An electron around a charged core in a ring with a Neumann wall: local-energy bounds

In effective atomic units, H = −½∇² − 2/r acts in the 2D continuum region 1 < r < 3, with ψ = 0 at r = 1 and ∂ψ/∂r = 0 at r = 3. States go as e^(imφ). Bound E, the lowest level with m = 0, from both sides. Levels are counted within that sector.

Bounds, including intermediate ones, are rounded outwards (lower ones down, upper ones up). Gaps and shortfalls come from the printed numbers.

Since −2/r ≥ −2, and the lowest level without it is at least 0.1956, E ≥ −1.805.

Put r = 1 + 2x and write the radial function as f(x). On 0 < x < 1,
  Hf = [−(1 + 2x)f″ − 2f′ − 16f]/(8 + 16x).
The boundary conditions are f(0) = 0 and f′(1) = 0. If f > 0 inside, E lies between the extremes of the local energy e = Hf/f (Barta). For e to stay finite, f needs f″(0) = −2f′(0).

Degree 3 allows:
  f = x(3 − 3x + x²) = 3x − 3x² + x³,
  f′ = 3 − 6x + 3x²,
  f″ = −6 + 6x,
  (8 + 16x)·Hf = −30x + 30x² − 16x³,
  e = (−15 + 15x − 8x²)/(12 + 12x − 20x² + 8x³).
Expand both polynomials in x^j(1 − x)^(3 − j):
j | numerator | denominator | ratio
0 | −15 | 12 | −1.250
1 | −30 | 48 | −0.625
2 | −23 | 40 | −0.575
3 | −8 | 12 | −0.667
The denominators are positive, so f has no other zero and e is a weighted mean of the ratios. Rows 0 and 2 prove −1.250 ≤ E ≤ −0.575.

Degree 9 does better:
  f = x(20 − 20x − 9x² + 48x³ − 73x⁴ + 72x⁵ − 47x⁶ + 18x⁷ − 3x⁸) = 20x − 20x² − 9x³ + 48x⁴ − 73x⁵ + 72x⁶ − 47x⁷ + 18x⁸ − 3x⁹,
  f′ = 20 − 40x − 27x² + 192x³ − 365x⁴ + 432x⁵ − 329x⁶ + 144x⁷ − 27x⁸,
  f″ = −40 − 54x + 576x² − 1460x³ + 2160x⁴ − 1974x⁵ + 1008x⁶ − 216x⁷,
  (8 + 16x)·Hf = −106x − 94x² + 68x³ + 722x⁴ − 2042x⁵ + 2446x⁶ − 1336x⁷ + 198x⁸ + 48x⁹,
  e = (−53 − 47x + 34x² + 361x³ − 1021x⁴ + 1223x⁵ − 668x⁶ + 99x⁷ + 24x⁸)/(80 + 80x − 196x² + 120x³ + 92x⁴ − 296x⁵ + 388x⁶ − 304x⁷ + 132x⁸ − 24x⁹).
Expand both polynomials in x^j(1 − x)^(9 − j):
j | numerator | denominator | ratio
0 | −53 | 80 | −0.6625
1 | −524 | 800 | −0.6550
2 | −2250 | 3324 | −0.6769
3 | −5169 | 7708 | −0.6706
4 | −7451 | 11256 | −0.6620
5 | −7245 | 10784 | −0.6718
6 | −4660 | 6864 | −0.6789
7 | −1872 | 2808 | −0.6667
8 | −444 | 672 | −0.6607
9 | −48 | 72 | −0.6667
Rows 6 and 1, rounded outwards, prove −0.6790 ≤ E ≤ −0.6550. Subdivision sharpens that to −0.6704 ≤ E ≤ −0.6611, with e least near x = 0.62.

The next level in the sector is Δ ≈ 2.26 higher. Polynomials fitted to flatten e about a numerical solution's energy, checked exactly, give:
degree | lower | upper | gap/Δ | seconds
5 | −0.81 | −0.56 | 0.11 | 0.007
7 | −0.678 | −0.658 | 0.0088 | 0.01
9 | −0.6687 | −0.6673 | 6.2e-4 | 0.01
11 | −0.667995 | −0.667897 | 4.3e-5 | 0.02
14 | −0.6679459 | −0.6679438 | 9.3e-7 | 0.03

At E ≈ −0.6679 the eigenfunction's series begins x − x² − 0.443x³ + 2.44x⁴ − 4.21x⁵, and f/20 begins x − x² − 0.45x³ + 2.4x⁴ − 3.65x⁵. The printed f of degree 9 has ⟨r⟩ ≈ 2.370, against 2.369 for the eigenfunction (both uncertified). Its bounds are 0.0041 Δ apart, while its mean energy is only 3.6e-7 Δ above E (from unrounded values). The comparison bound falls short of the best upper bound by 0.50 Δ (potential's minimum).

Local-energy bounds on the lowest level at four values of m:
m | lower | upper
0 | −0.6680 | −0.6679
1 | −0.5680 | −0.5679
2 | −0.2783 | −0.2782
3 | 0.1777 | 0.1778
So E lies below every level of m = 1, 2 and 3.